A Delsarte–Yudin test of the axes through a Reed–Solomon code of length 3 and dimension 2 over GF(11) as a ground state of 1/r⁴ on ℝP²⁹

N = 121 undirected axes in ℝ³⁰ act as classical particles. Two at an angle θ have the distance r = sin θ. The energy E sums 1/r⁴ over all 7260 pairs, and E₀ is its minimum. The candidate is the axes through the values of all polynomials of degree below 2 over GF(11) at 3 fixed points, with each symbol replaced by a vertex of a regular simplex in ℝ¹⁰ centred at 0 and the whole vector normalized.

Bounds are rounded outwards (lower ones down, upper ones up). Unlike other decimals, differences from a bound (also as percentages) use its printed value.

Words that differ in w places have the inner product 1 − (11/30)w. Any 2 symbols determine a word, so inclusion–exclusion counts its partners as 30 at w = 2, 90 at w = 3. For axes these inner products are squared.

With t = cos²θ, a pair has f(t) = 1/(1 − t)². The zonal polynomials of ℝP²⁹ are P₁ = (30t − 1)/29, P₂ = (1088t² − 192t + 3)/899, P₃ = (15504t³ − 6120t² + 510t − 5)/9889, … Decimals are calculated from unrounded values, and then rounded.
t | partners n | f | P₁ | P₂ | P₃
1/100 | 90 | 10000/9801 | −7/290 | 743/561875 | −91/1812500
16/225 | 30 | 50625/43681 | 17/435 | −8993/1569375 | 0.00059604
So E/N = ½ Σ n f = 24884375/393129. The candidate's structure factors S_k = 1 + Σ n P_k are S₁ = 0, S₂ = 0.94710, S₃ = 1.0134, so it's a 1-design. Any configuration's S_k are sums of squares, and for h = Σ c_k P_k,
2E/N = 121c₀ − h(1) + Σ n (f − h) + Σ_(k≥1) c_k S_k.
A bound needs h ≤ f and c₁, c₂, … ≥ 0.

Interpolating f at its own 1/100, 1/100, 16/225, 16/225 gives Newton coefficients 10000/9801, 2.06122, 3.40152, 4.93495, and h = 1.07818 + 2.61295 P₁ + 4.04872 P₂ + 3.14769 P₃. It proves E₀/N ≥ 59.786, and misses the candidate by (c₂S₂ + c₃S₃)/2 ≈ 3.51.

With S₁ = 0 the 120 partners have the mean t = 91/3600, so Jensen's inequality suggests a tangent nearby. At t = 1/40, f = 1600/1521 and f′ = 128000/59319, so the tangent is h = 190400/177957 + (371200/177957) P₁. The slack f − h = (1600/59319)(t − 1/40)²(119 − 80t)/(1 − t)² is nonnegative on [0, 1). Hence E₀/N ≥ (121c₀ − h(1))/2 = (121 × 190400/177957 − 1600/507)/2, and
63.152 ≤ E₀/N ≤ 63.299.

These bounds differ by 0.147, which is 10% of the 1.41 saved over random positions. Of the slack, 22.6% comes from t = 1/100 and 77.4% from t = 16/225. The candidate is not a ground state: numerical descent reaches a verified E/N ≤ 63.176, which is below the candidate's E/N by 0.122, or 83% of the gap. So 63.152 ≤ E₀/N ≤ 63.176.